Effective mass along ∇y from the ground state's density, in an oblique lattice with plane group p2

In the infinite continuum, H = −∇² + (∇²√ρ)/√ρ has ground state √ρ, where

ρ = 1 + 0.4 C₁ − 0.3 C₂
C₁ = cos y
C₂ = cos(x − y)

The coordinates are the phases of the reciprocal basis vectors, in which ∇² = ∂x² + 0.5∂x∂y + 2∂y². For small k along ∇y the lowest band is φ|k|². Bound φ = m/m*, which is also a mean-field condensate's superfluid fraction at this density.

Bounds are rounded outwards (lower ones down, upper ones up). Percentages come from the printed numbers.

For periodic u, the state √ρ exp(iκ(y + u)) has energy κ²J, where J = ⟨ρ|∇(y + u)|²⟩ is a mean over the cell. The best u is exact to order κ², so φ = min J/2. Term by term, 0.3 ≤ ρ ≤ 1.7, so φ ≥ 0.3. By Cauchy–Schwarz, any conserved current also gives a lower bound. A uniform one gives φ ≥ 1/⟨1/ρ⟩ ≥ 0.84. At fixed y, ρ averages to 1 + 0.4 cos y, so the best u(y) gives the harmonic mean of that, φ ≤ 0.92.

Any u has a residual r = ∇·ρ∇(y + u), and correcting it would lower J by exactly ⟨r (−∇·ρ∇)⁻¹ r⟩. Replacing ρ there by its extremes puts the minimum between J − R/0.3 and J − R/1.7, where R = ⟨r (−∇²)⁻¹ r⟩. These six waves are needed, with −∇²f = tf:

wave | t | mean square
f₁ = sin y | 2 | 1/2
f₂ = sin(x − y) | 2.5 | 1/2
f₃ = sin x | 1 | 1/2
f₄ = sin(x − 2y) | 8 | 1/2
f₅ = sin 2y | 8 | 1/2
f₆ = sin(2x − 2y) | 10 | 1/2

∇y·∇C₁ = −2 f₁ and ∇y·∇C₂ = 1.75 f₂. So u = 0 has r = −0.8 f₁ − 0.525 f₂ and R = 0.8²×(1/2)/2 + 0.525²×(1/2)/2.5 ≈ 0.21513, giving 0.64 ≤ φ ≤ 0.94, which gains nothing from below. Next vary u in f₁ and f₂.

−∇·(C₁∇f₁) = 2 f₅
−∇·(C₂∇f₁) = (1/8) f₃ − (15/8) f₄
−∇·(C₁∇f₂) = (3/8) f₃ + (17/8) f₄
−∇·(C₂∇f₂) = (5/2) f₆

With coefficients c₁ and c₂, J = 2 + 0.8 c₁ + 0.525 c₂ + c₁² + 1.25 c₂². Near its minimum, u = −0.4 f₁ − 0.21 f₂ has J ≈ 1.7849 and
r = 0.0165 f₃ + 0.4035 f₄ + 0.32 f₅ − 0.1575 f₆.
Then R ≈ 0.0180 (57% from f₄, 36% from f₅, 6.9% from f₆ and the rest from f₃), so 0.862 ≤ φ ≤ 0.888. The best u has the symmetry of ∇y·∇ρ, and all such waves up to a cutoff give:

symmetrized waves in u | J/2 ≤ | φ ≥ | φ ≤ | width/(1 − φ) | time
3 with t ≤ 2.5 | 0.893 | 0.862 | 0.888 | 22% | 1 ms
7 with t ≤ 7 | 0.893 | 0.862 | 0.888 | 22% | 0.7 ms
16 with t ≤ 14 | 0.8826 | 0.8788 | 0.8819 | 2.6% | 5 ms
37 with t ≤ 32 | 0.88115 | 0.88101 | 0.88113 | 0.10% | 1 ms
83 with t ≤ 72 | 0.8810937 | 0.8810906 | 0.8810931 | 0.0021% | 1 ms

So 1.1349538 ≤ m*/m ≤ 1.1349571. Second order in ρ − 1 gives 1 − 0.21513/2, which is provably too high, by about 9.5% of 1 − φ. Along ∇x, φ lies in [0.986, 0.987], so that direction is lighter.

Changing the modulation gives:

ρ | second order | certified φ
1 + 0.2 C₁ − 0.15 C₂ | 0.973 | [0.972, 0.973]
1 − 0.3 C₂ | 0.972 | [0.971, 0.972]
1 + 0.4 C₁ | 0.920 | [0.916, 0.917]